Dicke model of 20 qubits

N = 20 qubits with Pauli matrices X, Y, Z couple to an untruncated mode through q = a + a† and y = ΣXᵢ/√N. In units of a's quantum,
H = a†a + 2ΣZᵢ + 0.6qy.
Enclose the ground energy E over all spin sectors, and ⟨q²⟩.

Bounds and percentage ranges are rounded outwards (lower ends down, upper ends up), and product states' energies are rounded up. Gaps and percentage errors come from the printed numbers.

With |A|² = A†A, a†a = |a − a†|²/4 + q²/4 − 1/2, so the commuting coordinates x = (q, y) have the potential xᵀKx/4, with K = [1, 1.2; 1.2, 0]. The qubits' splitting is Δ = 4. If their total spin were an oscillator (Holstein–Primakoff), the squared frequencies would be the eigenvalues of diag(1, 4)(K + diag(0, 4)), so z² − 17z + 10.24 = 0 and z ≈ 0.625, 16.4. The unrounded roots estimate E as (Σ√z − 5)/2 − 40 ≈ −40.081323. A product state with ⟨X⟩ = 0, and each mode in its best Gaussian state, gives E ≤ −40.00000. Ritz's method on 1701 permutation-symmetric states about it gives E ≤ −40.08103, a gain of C ≈ 0.0810.

From below, subtract |A|²/4 for one operator A on each mode and each qubit, as if the ground state were a Gaussian in x.
For a: A = (a − a†) + 0.868q + 0.248y. Its commutator leaves (0.868 − 1)/2 = −0.066.
For a qubit: A = −icY + 2.003(X − y/√20) + (0.495q + 1.987y)/√20. Its own X has the weight 2.003 + (1.987 − 2.003)/20 = 2.0022, so c = 4/2.0022 ≈ 1.9978024 makes the commutator supply 2Z. In the sum over the group, Σ(X − y/√N)² = N − y² and its cross terms cancel, so the group costs 20(c² + 2.003²)/4 ≤ 40.01612.
Let W's rows be the linear forms in x that end each A. What is left of K is
K + diag(0, 2.003²) − WᵀW = [0.001551, 0.001171; 0.001171, 0.002336].
That is positive semidefinite, with the nonzero pivots 0.0016, 0.0015, so E ≥ −0.066 − 40.01612 = −40.08212.

With more digits, and with parts of W left out:
restriction | lower bound | gap/C | time
no x in the mode's A (adiabatic) | −40.501 | 5.2 | 10 ms
W diagonal | −40.784 | 8.7 | 10 ms
no q in the qubits' A | −40.398 | 3.9 | 10 ms
no y in the mode's A | −40.100 | 0.23 | 10 ms
no restriction | −40.08119 | 0.0020 | 10 ms
The oscillator estimate is too low by 0.16% to 0.37% of C.

Re-optimized squares give H + 0.01q² ≥ −40.06898 and H − 0.01q² ≥ −40.09378. Subtracting E ≤ −40.08103 and dividing shows 1.205 ≤ ⟨q²⟩ ≤ 1.275 in the ground state, where a's vacuum has 1.

With one thing changed, and C taken afresh in each row:
change | product state's ⟨X⟩ | its energy | oscillator estimate | E | gap/C
mode–qubit couplings × 0.25 | 0 | −40.0000000 | −40.0045297 | [−40.0045296, −40.0045290] | 1.3e-4
× 0.5 | 0 | −40.0000000 | −40.0184927 | [−40.0184871, −40.0184809] | 3.4e-4
× 0.75 | 0 | −40.000000 | −40.043161 | [−40.043127, −40.043091] | 8.4e-4
× 1.5 | 0 | −40.0000 | −40.2369 | [−40.2345, −40.2315] | 0.013
× 2 | 0.72 | −42.688 | unstable | [−43.099, −42.814] | 2.3
each N × 4 | 0 | −160.000000 | −160.081323 | [−160.081290, −160.081250] | 4.9e-4
each N × 20 | 0 | −800.0000000 | −800.0813227 | [−800.0813170, −800.0813082] | 1.1e-4